Local energies for the four-state quantum Potts model on a square

The bonds ⟨ij⟩ are 1–2, 1–4, 2–3, 3–4. Each site has one of four colours. A bond with equal colours has energy J, and each change of one site's colour has amplitude −h. Enclose the lowest eigenvalue E₀ for
  (a) J = −6; h = 1
  (b) J = −1; h = 1

Bounds are rounded outwards (lower ones down, upper ones up). Percentages come from the rounded numbers as printed.

(a) No off-diagonal element is positive, so by Perron–Frobenius some ground state is nonnegative and has every symmetry. Up to the site permutations (1 2 3 4) and (1 3), and renaming the colours, the amplitudes (with their weights) are ψ₁ on AAAA (4), ψ₂ on AAAB (48), ψ₃ on AABB (24), ψ₄ on AABC (96), ψ₅ on ABAB (12), ψ₆ on ABAC (48), ψ₇ on ABCD (24). The weight w counts the configurations that share an amplitude. H is symmetric for the squared norm Σ wψ², and ⟨H⟩ = Σ wψ(Hψ)/Σ wψ². On the amplitudes, H acts as
  (Hψ)₁ = −24ψ₁ − 12ψ₂
  (Hψ)₂ = −ψ₁ − 14ψ₂ − 2ψ₃ − 4ψ₄ − ψ₅ − 2ψ₆
  (Hψ)₃ = −4ψ₂ − 12ψ₃ − 8ψ₄
  (Hψ)₄ = −2ψ₂ − 2ψ₃ − 10ψ₄ − 2ψ₆ − 2ψ₇
  (Hψ)₅ = −4ψ₂ − 8ψ₆
  (Hψ)₆ = −2ψ₂ − 4ψ₄ − 2ψ₅ − 2ψ₆ − 2ψ₇
  (Hψ)₇ = −8ψ₄ − 4ψ₆
The row sums are −36, −24, −24, −18, −12, −12, −12, so E₀ ≥ −36 (Gershgorin).

For any positive ψ, the lowest level is a weighted average of the entry-by-entry ratios Hψ/ψ, as the overlap of ψ with that nonnegative ground state shows. So the least ratio is a lower bound (Barta), while ⟨H⟩ is an upper bound. ψ = (4, 1, 1, 1, 1, 1, 1) gives Hψ = (−108, −27, −24, −18, −12, −12, −12), with ratios −27, −27, −24, −18, −12, −12, −12. The least gives E₀ ≥ −27, and ⟨H⟩ = (−1728 − 1296 − 576 − 1728 − 144 − 576 − 288)/(64 + 48 + 24 + 96 + 12 + 48 + 24) = −1584/79 ≤ −20.0506.

ψ = (20, 3, 2, 1, 1, 1, 1) gives Hψ = (−516, −73, −44, −24, −20, −16, −12), with ratios of about −25.8, −24.33, −22, −24, −20, −16, −12. The least gives E₀ ≥ −129/5 = −25.8, and ⟨H⟩ = (−41280 − 10512 − 2112 − 2304 − 240 − 768 − 288)/(1600 + 432 + 96 + 96 + 12 + 48 + 24) ≤ −24.9150.

ψ = (69, 8, 4, 2, 2, 2, 1) gives Hψ = (−1752, −203, −96, −50, −48, −34, −24), with ratios of about −25.39, −25.375, −24, −25, −24, −17, −24. The least gives E₀ ≥ −584/23 ≥ −25.3914, and ⟨H⟩ = (−483552 − 77952 − 9216 − 9600 − 1152 − 3264 − 576)/(19044 + 3072 + 384 + 384 + 48 + 192 + 24) ≤ −25.2856.

Hence −25.3914 ≤ E₀ ≤ −25.2856, a gap of 8.2% of the trial energy's depth below the best unsymmetrized configuration (at −24). Numerically (uncertified) E₀ ≈ −25.3212, so the lower bound has 66% of the slack.

(b) Now
  (Hψ)₁ = −4ψ₁ − 12ψ₂
  (Hψ)₂ = −ψ₁ − 4ψ₂ − 2ψ₃ − 4ψ₄ − ψ₅ − 2ψ₆
  (Hψ)₃ = −4ψ₂ − 2ψ₃ − 8ψ₄
  (Hψ)₄ = −2ψ₂ − 2ψ₃ − 5ψ₄ − 2ψ₆ − 2ψ₇
  (Hψ)₅ = −4ψ₂ − 8ψ₆
  (Hψ)₆ = −2ψ₂ − 4ψ₄ − 2ψ₅ − 2ψ₆ − 2ψ₇
  (Hψ)₇ = −8ψ₄ − 4ψ₆
The row sums are −16, −14, −14, −13, −12, −12, −12, so E₀ ≥ −16.

ψ = (6, 5, 5, 4, 4, 4, 4) gives Hψ = (−84, −64, −62, −56, −52, −50, −48), with ratios −14, −12.8, −12.4, −14, −13, −12.5, −12. The least gives E₀ ≥ −14, and ⟨H⟩ = (−2016 − 15360 − 7440 − 21504 − 2496 − 9600 − 4608)/(144 + 1200 + 600 + 1536 + 192 + 768 + 384) = −2626/201 ≤ −13.0646.

ψ = (12, 9, 9, 8, 7, 7, 7) gives Hψ = (−156, −119, −118, −104, −92, −92, −92), with ratios of about −13, −13.22, −13.11, −13, −13.14, −13.14, −13.14. The least gives E₀ ≥ −119/9 ≥ −13.2223, and ⟨H⟩ = (−7488 − 51408 − 25488 − 79872 − 7728 − 30912 − 15456)/(576 + 3888 + 1944 + 6144 + 588 + 2352 + 1176) ≤ −13.1000.

ψ = (83, 63, 63, 55, 49, 49, 49) gives Hψ = (−1088, −828, −818, −723, −644, −640, −636), with ratios of about −13.11, −13.14, −12.98, −13.15, −13.14, −13.06, −12.98. The least gives E₀ ≥ −723/55 ≥ −13.1455, and ⟨H⟩ = (−361216 − 2503872 − 1236816 − 3817440 − 378672 − 1505280 − 747936)/(27556 + 190512 + 95256 + 290400 + 28812 + 115248 + 57624) ≤ −13.1004.

Hence −13.1455 ≤ E₀ ≤ −13.1004, a gap of 0.50% of the trial energy's depth below the best unsymmetrized configuration (at −4). Numerically E₀ ≈ −13.1008, so the lower bound has over 99% of the slack.